Sum-rule bounds on the Van Vleck susceptibility of AlH₂⁻

AlH₂⁻ lies in the yz plane, with z pointing from Al along the bisector of its two equal bonds. It has Al–H = 1.71 Å and ∠HAlH = 92°. Ĥ is the Coulomb Hamiltonian of 6 electrons (10 more are frozen) in 6 orbitals: 4a₁² 2b₂² 5a₁² of Hartree–Fock (RHF) in aug-cc-pVDZ, and the 3 virtual combinations spanning their coupled response to a magnetic field along x. Its rounded integrals define a finite-basis problem, not the continuum one. Energies are in Eh, with totals counted from E(RHF) = −243.027 Eh. The Fock levels are 4a₁ −0.319 (53% on H), 2b₂ −0.181 (76% on H), 5a₁ −0.047, v₁ 0.226, v₂ 0.452 and v₃ 0.733. Percentages are uncertified weights of orbitals on sets of like atoms and, below, of vectors in excitations i → a of the RHF determinant (only the largest are listed).

ψ is the lowest of 92 ¹A₁ states (in C₂v). An excited state n, at ω above it, has strength s = |⟨n|L_x|ψ⟩|², with the electrons' angular momentum taken about the centre of nuclear charge. Bound ξ_xx = ½Σs/ω in atomic units, from the sums m_k = Σsωᵏ, which are expectation values in ψ, and a sharp floor under ω. Bounds are rounded outwards. Widths are taken from the printed bounds; other table entries, intermediate steps and diagnostics use unrounded values.

L_x takes ψ into 83 excited ¹B₂ states, as 54% 2b₂ → v₂, 22% 4a₁ → v₃ and 12% 5a₁ → v₃. The lowest (97% 5a₁ → v₁) has ω ≥ Δ = 0.136. Both ψ and Δ come from an untimed diagonalization, and are then verified. The sums are m₀ = 5.48835, m₁ = 2.43314, m₂ = 1.29235 and m₃ = 0.786123. Putting every ω at Δ gives Unsöld's ξ_xx ≤ ½m₀/Δ = 2.7442/0.136 ≈ 20.2. The mean is a₁ = m₁/m₀ = 0.44333, so by convexity ξ_xx ≥ 2.7442/0.44333 ≈ 6.18. With the variance b₁² = m₂/m₀ − a₁² ≈ 0.03893, the worst case is a 2×2 matrix with elements a₁, b₁ and a* that has one level at Δ. That needs a* = 0.136 + 0.03893/(0.44333 − 0.136) ≈ 0.2627, so ξ_xx ≤ 2.7442/(0.44333 − 0.03893/0.2627) ≈ 9.30. From m₃ the true element is a₂ ≈ 0.5544, and 2.7442/(0.44333 − 0.03893/0.5544) ≈ 7.35 is a lower bound again. In general the sums through m_2k fix k Lanczos steps, and ξ_xx = ½m₀/(a₁ − b₁²/(a₂ − b₂²/…)). As the derivatives of 1/ω alternate in sign, this is too low when cut off after a_k (Gauss), and too high when closed by the a* that puts a pole at Δ (Radau):
k | a_k | b_k | a* | ξ_xx ≥ | ≤ | width/middle
1 | 0.4433 | 0.1973 | 0.2627 | 6.18 | 9.30 | 40%
2 | 0.5544 | 0.2998 | 0.4440 | 7.35 | 8.25 | 12%
3 | 0.6972 | 0.5246 | 1.223 | 7.79 | 8.16 | 4.6%
4 | 1.389 | 0.3962 | 1.080 | 8.086 | 8.147 | 0.75%
5 | 1.306 | 0.4855 | 1.180 | 8.134 | 8.146 | 0.15%
6 | 1.458 | 0.5068 | 1.060 | 8.1427 | 8.1447 | 0.025%

The 6 steps take 0.6 ms. At k = 2, Gauss puts the rounded strengths 3.488 at 0.294 and 2.001 at 0.704, and Radau 0.959 at 0.136, 3.828 at 0.444 and 0.702 at 0.862. The uncertified spectrum's main lines are 0.860 at 0.136 (97% 5a₁ → v₁), 2.52 at 0.406 (72% 2b₂ → v₂) and 0.749 at 0.422 (32% 5a₁² → v₁ v₂). Radau's pole at Δ gives 43% of its bound, and the real level 39% of ξ_xx. The upper side has 12% of the unrounded slack.

For comparison, coupled Hartree–Fock with all electrons and all of aug-cc-pVDZ gives ξ_xx = 8.66 (uncertified). Adding the diamagnetic term −¼⟨Σ(y² + z²)⟩ = −16.76202 of all electrons to the last row puts the magnetizability along x, in this space and about this origin, in [−8.620, −8.617].

Changing Al–H from 1.71 Å, with new orbitals:
Al–H | Δ | m₀ | a₁ | b₁ | ξ_xx at k = 1 | at k = 6
1.50 Å | 0.113 | 4.551 | 0.4699 | 0.213 | [4.84, 8.11] | [6.7342, 6.7390]
2.00 Å | 0.159 | 7.027 | 0.4098 | 0.181 | [8.57, 11.86] | [10.8105, 10.8122]
2.30 Å | 0.165 | 8.791 | 0.3818 | 0.163 | [11.5, 15.2] | [14.1342, 14.1360]
2.70 Å | 0.148 | 11.26 | 0.3524 | 0.137 | [15.9, 20.6] | [19.0725, 19.0771]

So ξ_xx rises at each step from 1.50 Å to 2.70 Å.